The hyperfine ground state of an organic triplet with 12 nuclei

A spin 1, S₁, has H = Σ A S₁·I (model values, MHz) with 2 × ¹³C (I = 1/2, A = 24), 4 × ¹H (I = 1/2, A = 15), 2 × ¹H (I = 1/2, A = 12), 2 × ¹⁴N (I = 1, A = −3) and 2 × ¹H (I = 1/2, A = −30). Bound the lowest energy E₀.

Bounds are rounded outwards (lower ones down, upper ones up), term by term in the sums for δ. Errors come from the printed bounds.

E₀ is at least the sum of the minima of H's parts, and for spins a ≤ b a dot product lies between −a(b+1) and ab. Nucleus by nucleus, E₀ ≥ −2×24×(1/2)×(1 + 1) − 4×15×(1/2)×(1 + 1) − 2×12×(1/2)×(1 + 1) − 2×3×1×1 − 2×30×1×(1/2) = −168.

Call the groups' total spins S₂ to S₆. A star of bonds has no sign problem, so by Perron–Frobenius the ground state has each at its largest size, K = 2×1/2 = 1 for S₂, 4×1/2 = 2 for S₃, 2×1/2 = 1 for S₄, 2×1 = 2 for S₅ and 2×1/2 = 1 for S₆. Lieb–Mattis gives its total spin, S = |1 + 2 + 1 − 2 − 1 − 1| = 0. The collinear state gives E₀ ≤ −1×(24×1 + 15×2 + 12×1 + 3×2 + 30×1) = −102, and group by group E₀ ≥ −24×1×(1 + 1) − 15×1×(2 + 1) − 12×1×(1 + 1) − 3×1×2 − 30×1×1 = −153.

Slice the couplings into nested layers, each with one coupling to a sum of spins S(…):
  9 S₁·S₂ ≥ −9×1×(1 + 1) = −18
  3 S₁·S(2,3) ≥ −3×1×(3 + 1) = −12
  12 S₁·S(2,3,4) ≥ −12×1×(4 + 1) = −60
  −3 S₁·S₅ ≥ −3×1×2 = −6
  −30 S₁·S₆ ≥ −30×1×1 = −30
So E₀ ≥ −126.

The negative couplings give at least −36, and the positive ones can be treated better. Split S₁ into 2 spins 1/2, and minimize each alone. For spin 1/2 and A > 0 the ground state has every group up and the central spin down, mixed with single flip-flops. Its energy is −ΣAK/2 − δ, where the secular equation reads δ = Σ A²K/(2ΣAK + 2δ − A). Here 2ΣAK = 132 and A²K = 24²×1 = 576, 15²×2 = 450, 12²×1 = 144. The right side falls with δ, so upper and lower bounds alternate, starting from half the largest A:
  δ ≤ 12 gives δ ≥ 576/132 + 450/141 + 144/144 ≥ 4.363 + 3.191 + 1 = 8.554
  δ ≥ 8.554 gives δ ≤ 576/125.108 + 450/134.108 + 144/137.108 ≤ 4.605 + 3.356 + 1.051 = 9.012
  δ ≤ 9.012 gives δ ≥ 576/126.024 + 450/135.024 + 144/138.024 ≥ 4.5705 + 3.3327 + 1.0432 = 8.9464
  δ ≥ 8.9464 gives δ ≤ 576/125.8928 + 450/134.8928 + 144/137.8928 ≤ 4.5754 + 3.336 + 1.0443 = 8.9557
So E₀ ≥ −36 − 2×(132/4 + 8.9557) = −119.9114.

From above, couple spins of sizes a and b to c (a ⊗ b → c), step by step. In a coupled state Sᵢ acts as gᵢS(X) (projection theorem), with g = 1 at first. Joining X to Y adds the energy G times the product S(X)·S(Y), where G = Σ A gᵢgⱼ over the bonds between them:
  Align S(1,5,6) to 4: g = 1/4 for spin 1 and 1/2 for spin 2, inner bonds −3×2 − 30×1 = −36.
  Align S(2,3,4) to 4: g = 1/4 for spin 1 and 1/2 for spin 2.
  S(1,5,6) with S(2,3,4), 4 ⊗ 4 → 0: product (0 − 20 − 20)/2 = −20, G = 24×(1/4)×(1/4) + 15×(1/4)×(1/2) + 12×(1/4)×(1/4) = 4.125, energy −82.5.
So E₀ ≤ −36 − 82.5 = −118.5, with S = 0.

Diagonalizing 301 states certifies −119.29 ≤ E₀ ≤ −119.28 MHz. Measured from the upper end, and relative to the 17.28 that it gains below the collinear state, the errors are 282% for nuclei, 195% for groups, 39% for layers, 3.7% for δ and 4.5% for the coupled state.